Bounds on the charge gap of quinoline in the Hubbard model

The molecule is C₉H₇N, with the SMILES c1ccc2ncccc2c1. Its 10 heavy atoms, numbered in that order, have one π orbital each, and the 11 bonds are 1–2–…–10, 1–10 and 4–9. The Hamiltonian is H = −t Σ hᵢⱼ + Σ εᵢnᵢ + U Σ nᵢ↑nᵢ↓, where hᵢⱼ = Σσ (c†ᵢσ cⱼσ + h.c.) hops along a bond. Here t = 1 and U = 1, so energies are in units of t. The site energy εᵢ is −0.5 on nitrogen 5, and 0 elsewhere.

E(N) is the lowest energy of this finite lattice model with N π electrons and any spin. We bound Δ = E(11) + E(9) − 2E(10), the model's ionization energy less its electron affinity.

Bounds are rounded outwards (lower ones down, upper ones up). Differences and percentages come from the printed numbers.

The Hückel levels are −2.363, −1.669, −1.384, −1, −0.703, 0.527, 1, 1.232, 1.593 and 2.267, so 10 free electrons close a shell below a gap of 1.230. Atom by atom, the frontier orbitals are (0.30, −0.25, −0.48, −0.09, 0.40, 0.17, −0.28, −0.36, 0.02, 0.46) at −0.703 and (0.22, 0.27, −0.36, −0.08, 0.42, −0.35, −0.24, 0.48, −0.02, −0.39) at 0.527.

energy | N = 9 | N = 10 | N = 11 | second difference
free electrons | −13.535 | −14.238 | −13.711 | 1.230
least interaction energy | 0 | 0 | 1 | 1
best determinant found (upper bounds) | −11.537 | −11.725 | −10.699 | 1.214
Lanczos vector (upper bounds) | −11.679 | −11.888 | −10.840 | 1.257

The Lanczos vectors have spins 1/2, 0 and 1/2. To prove Δ > 0, lower bounds on E(9) and E(11) must add up to more than 2×(−11.888) = −23.776. For each N we minimize ⟨H⟩ over moments for which ⟨A†B⟩ is a positive semidefinite matrix and ⟨A†(Σnᵢ − N)⟩ = 0, and verify the dual solution in interval arithmetic. For N = 9 and 11 every multiplet has a member with total Sᶻ = ½, so that is fixed too. Rung 0 draws A and B from 1, cᵢσ, nᵢ, nᵢ↑nᵢ↓, cᵢ↑cᵢ↓ and the spins Sᵢ, and each later rung adds a family, all together with adjoints, spin-rotated images and i ↔ j.

rung | added | most moments | seconds | E(9) ≥ | E(10) ≥ | E(11) ≥ | Δ ≥ | Δ ≤
0 | – | 615 | 0.8 | −13.531 | −14.184 | −12.709 | −2.464 | 5.849
1 | nᵢ↓cᵢ↑ on the 10 atoms | 885 | 1.2 | −11.858 | −11.995 | −10.999 | 0.919 | 1.471
2 | Sᶻᵢcⱼ↑ + S⁻ᵢcⱼ↓ on the 11 bonds | 2043 | 11 | −11.765 | −11.939 | −10.916 | 1.095 | 1.359
3 | c†ᵢσ cⱼσ′ and cᵢσ cⱼσ′ on the 11 bonds | 3647 | 60 | −11.764 | −11.938 | −10.916 | 1.096 | 1.357

Rung 1 is the first to prove Δ > 0. By the last, 10 electrons are favoured over both 9 and 11 for every chemical potential between −11.888 + 11.764 = −0.124 and −10.916 + 11.888 = 0.972. The last brackets on the three energies are 0.085, 0.050 and 0.076 wide, which makes that on Δ 0.261 wide, or 21% of the trial states' |Δ|.

Rung 2 gives these bounds when it is told less about the sector.

rung 2 with | E(9) ≥ | E(10) ≥ | E(11) ≥ | Δ ≥ | Δ ≤
no condition on Sᶻ | −11.814 | −11.939 | −10.968 | 0.994 | 1.359
only ⟨Σnᵢ⟩ = N | −11.814 | −11.939 | −10.968 | 0.994 | 1.359

These are some of the last rung's uncertified moments, with the trial states' in brackets.

moment | N = 9 | N = 10 | N = 11
⟨n₁⟩ | 0.902 (0.905) | 0.998 (0.998) | 1.067 (1.063)
⟨n₂⟩ | 0.905 (0.909) | 0.990 (0.991) | 1.069 (1.065)
⟨n₃⟩ | 0.825 (0.810) | 1.003 (1.004) | 1.129 (1.133)
⟨n₄⟩ | 0.935 (0.948) | 0.971 (0.971) | 1.002 (0.991)
⟨n₅⟩ | 1.026 (1.024) | 1.159 (1.161) | 1.327 (1.341)
⟨n₆⟩ | 0.879 (0.883) | 0.934 (0.932) | 1.049 (1.048)
⟨n₇⟩ | 0.911 (0.916) | 0.996 (0.997) | 1.073 (1.071)
Σ⟨nᵢ↑nᵢ↓⟩ | 1.563 (1.705) | 2.094 (2.183) | 2.589 (2.720)

For other values of U rung 2 gives:

U | E(9) | E(10) | E(11) | Δ ≥ | trial Δ | Δ ≤
2 | [−10.380, −10.123] | [−10.043, −9.875] | [−8.509, −8.270] | 0.861 | 1.357 | 1.693
4 | [−8.486, −7.858] | [−7.340, −6.894] | [−4.592, −3.985] | 0.710 | 1.945 | 2.837
8 | [−6.586, −5.653] | [−4.621, −4.077] | [1.316, 2.237] | 2.884 | 4.738 | 5.826
16 | [−5.185, −4.239] | [−2.703, −2.353] | [10.720, 11.658] | 10.241 | 12.125 | 12.825